Weighted clusters for the SU(3) Heisenberg model on an eight-coordinated hexagonal net, J = (1, 0.5)

SU(3) spins, each with three colours, sit on an infinite eight-coordinated hexagonal net. Its 3D cell has three sites (A1 to A3), and A2(1,2,0) is A2 shifted by (1,2,0) cells. Each cell's twelve bonds form two symmetry classes:
class 1, J₁ = 1: A1–A2, A1–A2(1,2,0), A1–A3, A1–A3(2,1,0), A2–A3(0,0,1), A2–A3(1,−1,1) (making separate nets)
class 2, J₂ = 0.5: A1–A2(−1,0,0), A1–A2(2,2,0), A1–A3(0,1,0), A1–A3(2,0,0), A2–A3(1,1,1), A2–A3(0,−2,1) (making separate nets)
H = Σ J Pᵢⱼ counts each bond once. Pᵢⱼ swaps two sites' colours. Bound the ground-state energy per site, e.

Bounds are rounded outwards (lower ones down, upper ones up), and a tiny safety margin can shift even round values. Gaps and percentages come from the printed numbers.

Let p₁, p₂ be the means of ⟨P⟩ over each class. Then e = 2p₁ + p₂. The contents of Young diagrams with at most three rows show 4p₁ ≥ −2 on a four-arm star (A1, A2, A3, A2(1,2,0), A3(2,1,0)) and 4p₁ + 4p₂ ≥ −2 on an eight-arm star. Multiplying by 0.25 and 0.25 and summing gives e ≥ −1.0000.

Any state bounds e from above. These repeat a unit along the given cell vectors, perhaps with commuting or disjoint gates on top, so that interval arithmetic can evaluate them on the infinite lattice.
optimized unit | repeated by | e ≤
three unentangled spins | (1,0,0) (0,1,0) (0,0,1) | 10⁻⁶
one 9-site cluster | (2,3,0) (1,0,0) (0,1,1) | −0.2588
one 6-site cluster joined by two 3-site gates | (1,2,0) (1,1,−1) (1,0,0) | −0.3597

For Anderson's cluster bound, spread one cell's total couplings, 6 for p₁ and 3 for p₂, over the matching terms in a cluster, to make an operator W. Averaged over its symmetry copies, ⟨W⟩ = 3e in the ground state, so e ≥ λ/3 for its lowest eigenvalue λ. The weights can be tuned, and other terms added with weights that cancel over equivalent places, since neither changes that average. These are five of 38 clusters tried with tuned weights, each the best trade-off of bound and simplicity in its size range, except IV, picked as a weaker contrast:
I, A1 with four of its eight neighbours: A1, A3, A3(2,1,0), A3(0,1,0), A3(2,0,0)
II, A1 with six of its eight neighbours: A1, A3, A3(2,1,0), A2, A2(1,2,0), A3(0,1,0), A3(2,0,0)
III, A1 with its eight neighbours: A1, A3, A3(2,1,0), A2, A2(1,2,0), A3(0,1,0), A3(2,0,0), A2(−1,0,0), A2(2,2,0)
IV, a square with four of its 24 neighbours and one further site: A1, A3, A1(0,−1,0), A3(2,0,0), A2(0,−1,0), A2(1,2,0), A3(1,0,1), A3(0,−1,0), A3(2,1,0)
V, A1 with its eight neighbours and two further sites: A1, A3, A3(2,1,0), A2, A2(1,2,0), A3(0,1,0), A3(2,0,0), A2(−1,0,0), A2(2,2,0), A1(1,0,0), A1(−1,0,0)

The table has certified lower bounds on e, with the number of free weights in brackets. The gap is from a row's best bound to the best trial state's energy, relative to 1.3597, that state's depth below the infinite-temperature energy 1.
cluster | sites | bonds by class | equal weights | tuned weights | added pair terms | added three-site terms | gap | seconds
I | 5 | 2+2 | −1.8508 | none free | none free | none free | 110% | <0.1
II | 7 | 4+2 | −1.0001 | −1.0001 (1) | none free | none free | 47% | 0.2
III | 9 | 4+4 | −0.9212 | −0.9212 (2) | none free | none free | 41% | 0.2
IV | 9 | 6+4 | −1.7105 | −1.5001 (3) | none free | none free | 84% | 0.5
V | 11 | 6+6 | −1.4234 | −0.9184 (4) | −0.9135 (7) | not run | 41% | 10
On V, tuned weights close 47% of the gap from −1.4234 and added pair terms 0.46%. The 7 sites of II beat the 9 of IV by 0.5.

Number the sites of III from 1 to 9. Equal weights put 1.5 for p₁ on 1–2, 1–3, 1–4, 1–5; 0.75 for p₂ on 1–6, 1–7, 1–8, 1–9. For the Young diagrams [7,1,1], [6,2,1], [5,3,1], [4,4,1], [5,2,2], W's lowest levels are −2.7635, −2.7176, −2.6363, −2.5981, −2.1742, and no other sector goes below the least of them. Interval Cholesky factorization proves W ≥ −2.7635, so e ≥ −0.9212.

The best lower bound is the table's entry for V with added pair terms, whose certificate isn't printed. So −0.9135 ≤ e ≤ −0.3597, which is 0.3597 to 0.9135 below the unentangled state's 0.
uncertified mean | optimum of cluster V | best trial state | difference × coefficient in e
p₁ | −0.4463 | −0.2437 | 0.4052
p₂ | −0.0209 | 0.1276 | 0.1485
The last column adds up to 0.5537, which differs from cluster V's gap of 0.5538 owing to rounding.

Retuning cluster III, without added terms, at other values of J₂ gives these bounds, beside its uncertified means:
J₂ | e ≥ | p₁ | p₂
−0.1 | −1.1313 | −0.50 | 0.69
0.1 | −0.9656 | −0.50 | 0.14
0.3 | −0.9271 | −0.48 | 0.05
0.7 | −0.9399 | −0.42 | −0.07
0.9 | −0.9765 | −0.39 | −0.11
1.3 | −1.2360 | −0.09 | −0.41
Used as a trial state at another J₂, the original ground state has energy e + (2p₂)(J₂ − 0.5), which can't be below that row's bound. Since e ≤ −0.3597, J₂ = 1.3 gives p₂ ≥ (−1.2360 + 0.3597)/1.6 ≥ −0.548 and J₂ = −0.1 gives p₂ ≤ (−1.1313 + 0.3597)/(−1.2) ≤ 0.643.